Slowest relaxation of a stirred mixture of 4 species

N particles react by
A + B ⇌ C + D, k = 1 forward, 3 back
A + C ⇌ B + D, k = 1 forward, 3 back
A + D ⇌ B + C, k = 1 forward, 3 back
B + C ⇌ 2D, k = 1 forward, 1 back
at rates k·nn′/N, or k·n(n − 1)/N for like reactants. Bound the master equation's least nonzero decay rate Δ, over all compositions, as N → ∞.

All bounds are rounded outwards (lower ones down, upper ones up). The percentage width comes from the printed bounds.

Write dp/dt = −Hp/N. Detailed balance holds at A:B:C:D = 3:1:1:1, so H is similar to a sum of positive terms hᵢⱼ, one for each pair of particles. Two particles: H = [[1,−3], [−1,3]] on AB,CD; H = [[1,−3], [−1,3]] on AC,BD; H = [[1,−3,0], [−1,4,−2], [0,−1,2]] on AD,BC,DD; and H = 0 on any other pair. So a pair term has norm at most 5.303.

Upper bounds. The fractions obey a′ = −ab − ac − ad + 3bc + 3bd + 3cd, b′ = −ab + ac + ad − 4bc − 3bd + 3cd + d², c′ = ab − ac + ad − 4bc + 3bd − 3cd + d², d′ = ab + ac − ad + 5bc − 3bd − 3cd − 2d². Near an equilibrium, linear observables are eigenfunctions up to an error of order 1/√N, so each nonzero eigenvalue x of the linearized dynamics is at least Δ. Among the species present, its matrix is minus the Jacobian. For absent species it is instead minus the rate matrix of one such particle in that background, which counts as lost when a reaction leaves two of them. For example, by composition A:B:C:D,
1:0:0:0 has [[0,0,0,0], [0,1,0,0], [0,0,1,0], [0,0,0,1]], x(x − 1)³ = 0, so Δ ≤ 1.
0:1:0:0 has [[1,0,0,0], [0,0,0,0], [0,0,4,0], [0,0,0,3]], x(x − 1)(x − 3)(x − 4) = 0, so Δ ≤ 1.
0:0:1:0 has [[1,0,0,0], [0,4,0,0], [0,0,0,0], [0,0,0,3]], x(x − 1)(x − 3)(x − 4) = 0, so Δ ≤ 1.
3:1:1:1 has [[3,−3,−3,−3], [−1,10,−2,−5], [−1,−2,10,−5], [−1,−5,−5,13]]/6, x(x − 1)(x − 2)(x − 3) = 0, so Δ ≤ 1.

Lower bounds. H² sums products of pair terms that coincide (≥ 0), share one particle (T) or are disjoint (R ≥ 0). If T + tR ≥ κH for n particles and some fixed t, averaging over the n-subsets of N particles gives T + tR(n − 3)/(N − 3) ≥ κH(N − 2)/(n − 2). For large N the left side is at most H², so Δ ≥ κ/(n − 2). For n = 3, κ is the least generalized eigenvalue away from the zero mode. On the classes of connected states on which H acts:
AAB,AAC,ABD,ACD,BBC,BCC,BDD,CDD: H = [[2,0,0,−3,0,0,0,0], [0,2,−3,0,0,0,0,0], [0,−2,5,0,−6,0,0,−6], [−2,0,0,5,0,−6,−6,0], [0,0,−1,0,8,0,−2,0], [0,0,0,−1,0,8,0,−2], [0,0,0,−1,−2,0,8,0], [0,0,−1,0,0,−2,0,8]], T = [[2,0,0,−9,0,18,18,0], [0,2,−9,0,18,0,0,18], [0,−6,23,0,−48,12,6,−54], [−6,0,0,23,12,−48,−54,6], [0,2,−8,2,32,0,−20,6], [2,0,2,−8,0,32,6,−20], [2,0,1,−9,−20,6,44,0], [0,2,−9,1,6,−20,0,44]], (5κ³ − 51κ² + 117κ + 55)(κ⁴ − 8κ³ + 44κ − 28) = 0, κ = −2.329
AAD,ABB,ABC,ACC,ADD,BBD,BCD,CCD,DDD: H = [[2,0,−3,0,0,0,0,0,0], [0,2,0,0,0,0,−3,0,0], [−2,0,6,0,−2,−6,0,−6,0], [0,0,0,2,0,0,−3,0,0], [0,0,−1,0,4,0,−3,0,0], [0,0,−1,0,0,6,0,0,0], [0,−2,0,−2,−2,0,10,0,−6], [0,0,−1,0,0,0,0,6,0], [0,0,0,0,0,0,−1,0,6]], T = [[2,0,−9,0,0,18,0,18,0], [0,2,0,6,6,0,−24,0,18], [−6,0,27,0,−8,−48,6,−48,0], [0,6,0,2,6,0,−24,0,18], [0,6,−4,6,10,6,−27,6,0], [2,0,−8,0,2,18,0,6,0], [0,−16,2,−16,−18,0,79,0,−60], [2,0,−8,0,2,6,0,18,0], [0,2,0,2,0,0,−10,0,24]], (κ + 2)(κ − 2)(κ⁶ − 14κ⁵ + 37κ⁴ + 152κ³ − 520κ² − 112κ + 204) = 0, κ = −3.214
That proves nothing.

Lower bounds on Δ as n grows. Knabe's version uses only the n-particle gap ε and the pair term's norm, and the other columns are κ/(n − 2):
n | largest matrix | gap ε of H ≥ | Knabe (ε − 5.303)/(n − 2) | t = 0 | t = 1 | t = 100 | seconds
3 | 9 | 0.279 | none | fails (≈ −3.2) | fails (≈ −3.2) | fails (≈ −3.2) | 0.01
4 | 16 | 0.6758 | none | fails (≈ −1.7) | fails (≈ −1.2) | fails (≈ −0.75) | 0.02
5 | 27 | 1.17 | none | fails (≈ −1.0) | fails (≈ −0.57) | 0.321 | 0.02
7 | 59 | 2.435 | none | fails (≈ −0.55) | fails (≈ −0.10) | 0.629 | 0.03
10 | 143 | 4.976 | none | fails (≈ −0.27) | 0.217 | 0.851 | 0.1
15 | 407 | 9.726 | 0.340 | fails (≈ −0.075) | 0.440 | 0.968 | 1

So 0.968 ≤ Δ ≤ 1, a width of 3.2% of the upper bound. A worst state (uncertified) at n = 15, t = 100 has mean composition 73:10:10:7%, against 50:17:17:17% (100% in all before rounding) for the nearest tied best equilibrium above.